Lattice gas on the stacked honeycomb lattice, with a hard core, V₂, V₃ and V₃′

The infinite stacked honeycomb lattice consists of the integer points (x, y, z) with x − y not divisible by 3, with metric R² = x² + xy + y² + 2z². Each site has an occupation n = 0 or 1, and H = Σ V nᵢnⱼ, counting each pair once, with couplings labelled by symmetry class. No two particles may form a pair of class 1.

class | R² | example | pairs per site
1 | 1 | (1,0,0) to (0,1,0) | 3/2
2 | 2 | (1,0,0) to (1,0,1) | 1
3 | 3 | (0,1,0) to (1,0,1), Δz = ±1 | 3
3′ | 3 | (2,0,0) to (0,1,0), Δz = 0 | 3

Bound the least energy per site E₀ at each density θ from 0 to close packing, for (V₂, V₃, V₃′) = (6, −1, 4), (3, −1, 1) and (5, 3, 1).

With spatial averages θ = ⟨n⟩ and P = ⟨nᵢnⱼ⟩, the energy per site is E = V₂P₂ + 3V₃P₃ + 3V₃′P₃′. An inequality that holds in every state of a small cluster can be averaged over all the cluster's symmetry images. That makes it a linear constraint on these moments in any configuration, periodic or not. Below, a, b, c, … are the values on a cluster's sites, in order, and brackets give the classes of their pairs. Coexisting domains of two structures attain the chord between their points (θ, E). Kanamori's method proves a chord to be E₀ by writing E minus the chord as a sum of nonnegative terms.

For (6, −1, 4), E = 6P₂ − 3P₃ + 12P₃′. A search of periodic cells suggests these structures, with moments (θ, P₂, P₃, P₃′):
I: the empty lattice; (0, 0, 0, 0); E = 0
II: particles only at (0,1,0), (1,0,1), with periods (1,1,1), (1,1,−1), (−3,3,1) (8-site cell, space group Fmmm); (1/4, 0, 1/12, 0); E = −1/4
III: particles only at (2,0,0), (0,1,0), (1,0,1), (0,2,1), with periods (0,0,2), (3,−3,0), (0,3,1) (12-site cell, space group Ibam); (1/3, 0, 2/9, 1/9); E = 2/3
IV: particles only at (0,−1,0), (2,0,0), (0,1,0), (1,2,0), (1,0,1), (0,2,1), with periods (0,0,2), (3,0,1), (−2,4,0) (16-site cell, space group Cmcm); (3/8, 0, 1/4, 1/6); E = 5/4
V: particles only where 2x − 2y + 3z ≡ 1, 2 mod 6 (4-site cell, space group P6₃/mmc); (1/2, 0, 1/2, 1/2); E = 9/2

On the regular tetrahedron a (1,−1,0), b (2,0,0), c (0,1,0), d (1,0,1) [ad, bd, cd in class 3; ab, ac, bc in 3′], the integer N = a+b+c−d has ⟨N⟩ = 2θ and ⟨N²⟩ = 4θ − 6P₃ + 6P₃′, so N(N−1) ≥ 0 gives L₁ = θ − 3P₃ + 3P₃′ ≥ 0.
Chord I–II is exact, as E + θ = L₁ + 6P₂ + 9P₃′ ≥ 0.
On the centred triangle a (1,−1,0), b (1,0,0), c (2,0,0), d (0,1,0) [ab, bc, bd excluded; ac, ad, cd in 3′], N = a+b+c+d has ⟨N⟩ = 4θ and ⟨N²⟩ = 4θ + 6P₃′, so (N−1)(N−2) ≥ 0 gives L₂ = 1 − 4θ + 3P₃′ ≥ 0.
Chord II–III is exact, as E − (11θ − 3) = L₁ + 3L₂ + 6P₂ ≥ 0.
On a (1,−1,0), b (1,0,0), c (2,0,0), d (0,1,0), e (1,0,1) [ab, bc, bd excluded; be in 2; ae, ce, de in 3; ac, ad, cd in 3′], N = a+2b+c+d−e has ⟨N⟩ = 4θ and ⟨N²⟩ = 8θ − 4P₂ − 6P₃ + 6P₃′, so (N−1)(N−2) ≥ 0 gives L₃ = 1 − 2θ − 2P₂ − 3P₃ + 3P₃′ ≥ 0.
Chord III–IV is exact, as E − (14θ − 4) = 3L₂ + L₃ + 8P₂ ≥ 0.
On the rectangle a (1,0,0), b (0,1,0), c (1,0,1), d (0,1,1) [ab, cd excluded; ac, bd in 2; ad, bc in 3], N = a+b+c+d has ⟨N⟩ = 4θ and ⟨N²⟩ = 4θ + 4P₂ + 4P₃, so (N−1)(N−2) ≥ 0 gives L₄ = 1 − 4θ + 2P₂ + 2P₃ ≥ 0.
Chord IV–V is exact, as E − (26θ − 17/2) = 4L₃ + (9/2)L₄ + 5P₂ ≥ 0.
On (1,0,0), (0,1,0) [excluded], L₅ = ⟨(1−a)(1−b)⟩ = 1 − 2θ ≥ 0.
Also 1/2 − θ = (1/2)L₅, so V is close-packed.

So at chemical potential μ the ground state has θ = 1/4 for −1 < μ < 11, θ = 1/3 for 11 < μ < 14 and θ = 3/8 for 14 < μ < 26. A linear program at fixed θ also bounds E₀, starting from the range that the one-site moment leaves each term alone (Fréchet's inequalities). The table gives its bound at the θ of II, III, IV and V as larger clusters are admitted, and the worst gap there, relative to |E| = 9/2 of V.

θ | 1/4 | 1/3 | 3/8 | 1/2 | gap
each term alone (Fréchet) | −3/4 | −1 | −9/8 | −3/2 | 133%
plus L on ≤ 2 sites | −3/4 | −1 | −9/8 | −3/2 | 133%
plus L on ≤ 4 sites | −1/4 | 2/3 | 9/8 | 5/2 | 44%
plus L on ≤ 5 sites | −1/4 | 2/3 | 5/4 | 9/2 | 0

For (3, −1, 1), E = 3P₂ − 3P₃ + 3P₃′. The candidates are:
I: θ = 0, E = 0
III: θ = 1/3, E = −1/3
V: θ = 1/2, E = 0

Chord I–III is exact, as E + θ = L₁ + 3P₂ ≥ 0.
Chord III–V is exact, as E − (2θ − 1) = L₃ + 5P₂ ≥ 0.
So θ = 1/3 for −1 < μ < 2.

For (5, 3, 1), E = 5P₂ + 9P₃ + 3P₃′. The candidates are:
I: θ = 0, E = 0
VI: particles only at (0,1,0), with periods (2,−1,−1), (1,1,1), (1,−2,1) (6-site cell, space group R32); (1/6, 0, 0, 0); E = 0
VII: particles only where x − y + 3z ≡ 1 mod 6 (4-site cell, space group Imm2); (1/4, 0, 0, 1/12); E = 1/4
VIII: particles only at (1,0,0), (0,2,0), with periods (2,−1,−1), (1,1,1), (1,−2,1) (6-site cell, space group R32); (1/3, 1/6, 0, 1/6); E = 4/3
IX: particles only where x − y ≡ 2 mod 3 (2-site cell, space group P-6m2); (1/2, 1/2, 0, 1/2); E = 4

Chord I–VI is exact, as E = 5P₂ + 9P₃ + 3P₃′ ≥ 0.
On a (1,0,0), b (2,0,0), c (0,1,0), d (2,1,0), e (0,2,0), f (1,0,1), g (2,0,1), k (0,1,1), l (0,2,1), add these lines, whose means follow the arrows:
  d − (a + b + c + e + f + g + k) → −6θ
  2ck + af + bg + el → 5P₂
  2(cf + cl) + ag + ak + bf + dg + ek → 9P₃
  2fl + ad + ae + bc + gk → 6P₃′
  be − cd → 0, in a further class 4, with R² = 4
  bk + cg + ef − df − 2dl → 0, in a further class 5, with R² = 5
  eg − dk → 0, in a further class 6, with R² = 6
Over 104 allowed states the least sum is −1, so L₆ = 1 − 6θ + 5P₂ + 9P₃ + 6P₃′ ≥ 0.
Chord VI–VII is exact, as E − (3θ − 1/2) = (1/2)L₆ + (5/2)P₂ + (9/2)P₃ ≥ 0.
On the sites of L₃, N = a+b+c+d+e has ⟨N⟩ = 5θ and ⟨N²⟩ = 5θ + 2P₂ + 6P₃ + 6P₃′, so (N−1)(N−2) ≥ 0 gives L₇ = 1 − 5θ + P₂ + 3P₃ + 3P₃′ ≥ 0.
Chord VII–VIII is exact, as E − (13θ − 3) = 2L₄ + L₇ + 2P₃ ≥ 0.
On the tetrahedron a (1,0,0), b (2,0,0), c (0,1,0), d (1,0,1) [ab, ac excluded; ad in 2; bd, cd in 3; bc in 3′], N = a+b+c+d has ⟨N⟩ = 4θ and ⟨N²⟩ = 4θ + 2P₂ + 4P₃ + 2P₃′, so (N−1)(N−2) ≥ 0 gives L₈ = 1 − 4θ + P₂ + 2P₃ + P₃′ ≥ 0.
Chord VIII–IX is exact, as E − (16θ − 4) = L₄ + 3L₈ + P₃ ≥ 0.
So θ = 1/6 for 0 < μ < 3, θ = 1/4 for 3 < μ < 13 and θ = 1/3 for 13 < μ < 16. At θ = 1/2 the linear program's bound, with Fréchet's inequalities always kept, drops from 4 to 15/4 without L₄ and 7/2 without L₈. No other single L matters there.

The searches whose results were kept took 1 s.